Two-sided bounds on the ionization energies of H₂CNF

H₂CNF has a symmetric H₂C–N unit in the yz plane, with z pointing from C to N, and F turned about z by τ from the +y side. It has C–H = 1.10 Å, C–N = 1.27 Å, N–F = 1.39 Å, ∠HCN = 119°, ∠CNF = 109° and τ = 0°. Ĥ is the Coulomb Hamiltonian of 18 electrons (6 more are frozen) in 11 orbitals: 4a′² 5a′² 6a′² 7a′² 8a′² 1a″² 9a′² 10a′² 2a″² of Hartree–Fock (RHF) in cc-pVDZ, and the lowest 2 of the 5 virtual combinations closest to the STO-3G space. Its rounded integrals define a finite-basis problem, not the continuum one. Energies are in eV, with totals counted from E(RHF) = −192.831 Eh. The Fock levels are 4a′ −44.09 (82% on F), 5a′ −32.97 (47% on N), 6a′ −23.31 (33% on C), 7a′ −19.60 (41% on F), 8a′ −19.22 (38% on F), 1a″ −18.60 (82% on F), 9a′ −16.24 (46% on F), 10a′ −13.36 (64% on N), 2a″ −12.49 (43% on N), 3a″ 6.00 (56% on C) and 11a′ 9.68 (50% on N). Percentages are uncertified weights of orbitals on sets of like atoms and, below, of vectors in excitations i → a of the RHF determinant (only the largest are listed).

ψ is the lowest of 642 ¹A′ states (in Cs). Bound the vertical ionization energies I₁ ≤ I₂ ≤ …, counted within each symmetry, to ²A″ and ²A′ states of H₂CNF⁺ in the same orbitals, with trial spaces of up to n + 1 holes and n particles (1h, 2h1p, …) and sharp floors under higher levels. Bounds are rounded outwards. Widths are taken from the printed bounds; other table entries, intermediate steps and diagnostics use unrounded values.

As exceptions, the intervals for I + ε and comparisons between bounds come from the printed numbers. In the tables, the Ritz value θ₁ is an upper bound, and so is rounded up.

A converged Temple bound fixes ψ's energy at −1.8742. Counted from there, Ritz values θ_j are upper bounds on I_j. Let W be the Gram matrix of their residuals, with W₁₁ = σ₁². Let β_m be level m + 1, rounded down after an untimed diagonalization and proved by a Cholesky factorization, so that I_(m+1) ≥ β_m. If θ_m < β_m, the eigenvalues of the m×m matrix θ_j δ_jk − W_jk/√((β_m − θ_j)(β_m − θ_k)) are lower bounds on I₁ to I_m (Lehmann; Temple for m = 1).

²A″ has 2685 states, beginning with 91% 2a″ hole, 80% 1a″ hole, 70% 2a″² → 3a″ and 62% 10a′² → 3a″, and β₁ = 16.30, β₂ = 19.75 and β₃ = 20.39. The bare 2a″ hole has θ = 12.493 + 1.874, and 38% of its variance is from 2h1p terms; its largest part is 8.3% 8a′ 1a″ → 11a′. At 3h2p, θ₁ = 12.213, θ₂ = 16.447, W₁₁ = 3.072, W₂₂ = 6.931 and |W₁₂| = 1.893. Temple gives I₁ ≥ 12.213 − 3.072/(16.30 − 12.213) ≈ 11.46. For m = 2 the diagonal is 12.213 − 3.072/7.537 = 11.81 and 16.447 − 6.931/3.303 = 14.35, and the coupling 1.893/√(7.537×3.303) = 0.379, so I₁ ≥ 11.75 and I₂ ≥ 14.40.
space | size | ms | θ₁ | σ₁ | I₁ ≥ (m = 1) | I₁ ≥ (m = 2) | I₁ ≥ (m = 3) | I₂ without β₁
1h | 2 | 9 | 14.37 | 8.87 | −26.31 | – | – | ≤ 20.48
2h1p | 83 | 14 | 13.26 | 6.91 | −2.43 | −0.55 | – | [5.90, 17.46]
3h2p | 605 | 29 | 12.22 | 1.75 | 11.46 | 11.75 | −156 | [14.40, 16.45]
4h3p | 1775 | 440 | 12.171 | 0.786 | 12.021 | 12.088 | 12.093 | [16.12, 16.32]
At 4h3p, m = 3 is 1.9 times as tight as Temple. At 3h2p, m = 3 is 220 times looser than Temple.

²A′ has 2760 states, beginning with 87% 10a′ hole, 82% 9a′ hole, 51% 7a′ hole and 59% 8a′ hole, and β₁ = 14.64, β₂ = 17.14 and β₃ = 18.00. The bare 10a′ hole has θ = 13.358 + 1.874, and 46% of its variance is from 2h1p terms; its largest part is 13% 10a′ 2a″² → 3a″². At 3h2p, Temple gives I₁ ≥ 11.932 − 2.893²/(14.64 − 11.932) ≈ 8.84.
space | size | ms | θ₁ | σ₁ | I₁ ≥ (m = 1) | I₁ ≥ (m = 2) | I₁ ≥ (m = 3) | I₂ without β₁ | I₃ without β₂
1h | 7 | 14 | 15.24 | 10.6 | – | – | – | ≤ 18.12 | ≤ 21.10
2h1p | 88 | 17 | 13.03 | 6.86 | −16.18 | −30.72 | – | [1.60, 16.07] | ≤ 18.71
3h2p | 610 | 34 | 11.94 | 2.89 | 8.84 | 10.31 | 3.49 | [11.79, 14.78] | [12.62, 17.33]
4h3p | 1780 | 490 | 11.81 | 1.14 | 11.35 | 11.56 | 11.59 | [13.97, 14.67] | [15.28, 17.17]
At 4h3p, m = 3 is 2.1 times as tight as Temple. At 3h2p, m = 3 is 2.7 times looser than Temple.

The best bounds, including those from β, compare with Koopmans' theorem (ε is the Fock level, as rounded) as follows, for the distinct tabulated levels enclosed to within 2 eV:
state | largest part | I | width/I | Koopmans' −ε | I + ε
1 ²A′ | 87% 10a′ hole | [11.59, 11.81] | 1.9% | 13.36 | [−1.77, −1.55]
1 ²A″ | 91% 2a″ hole | [12.093, 12.171] | 0.64% | 12.49 | [−0.397, −0.319]
2 ²A′ | 82% 9a′ hole | [14.64, 14.67] | 0.20% | 16.24 | [−1.60, −1.57]
2 ²A″ | 80% 1a″ hole | [16.30, 16.32] | 0.12% | 18.60 | [−2.30, −2.28]
3 ²A′ | 51% 7a′ hole | [17.14, 17.17] | 0.17% | 19.60 | [−2.46, −2.43]

So 1 ²A′ lies at least 0.283 eV below 1 ²A″, against Koopmans' order.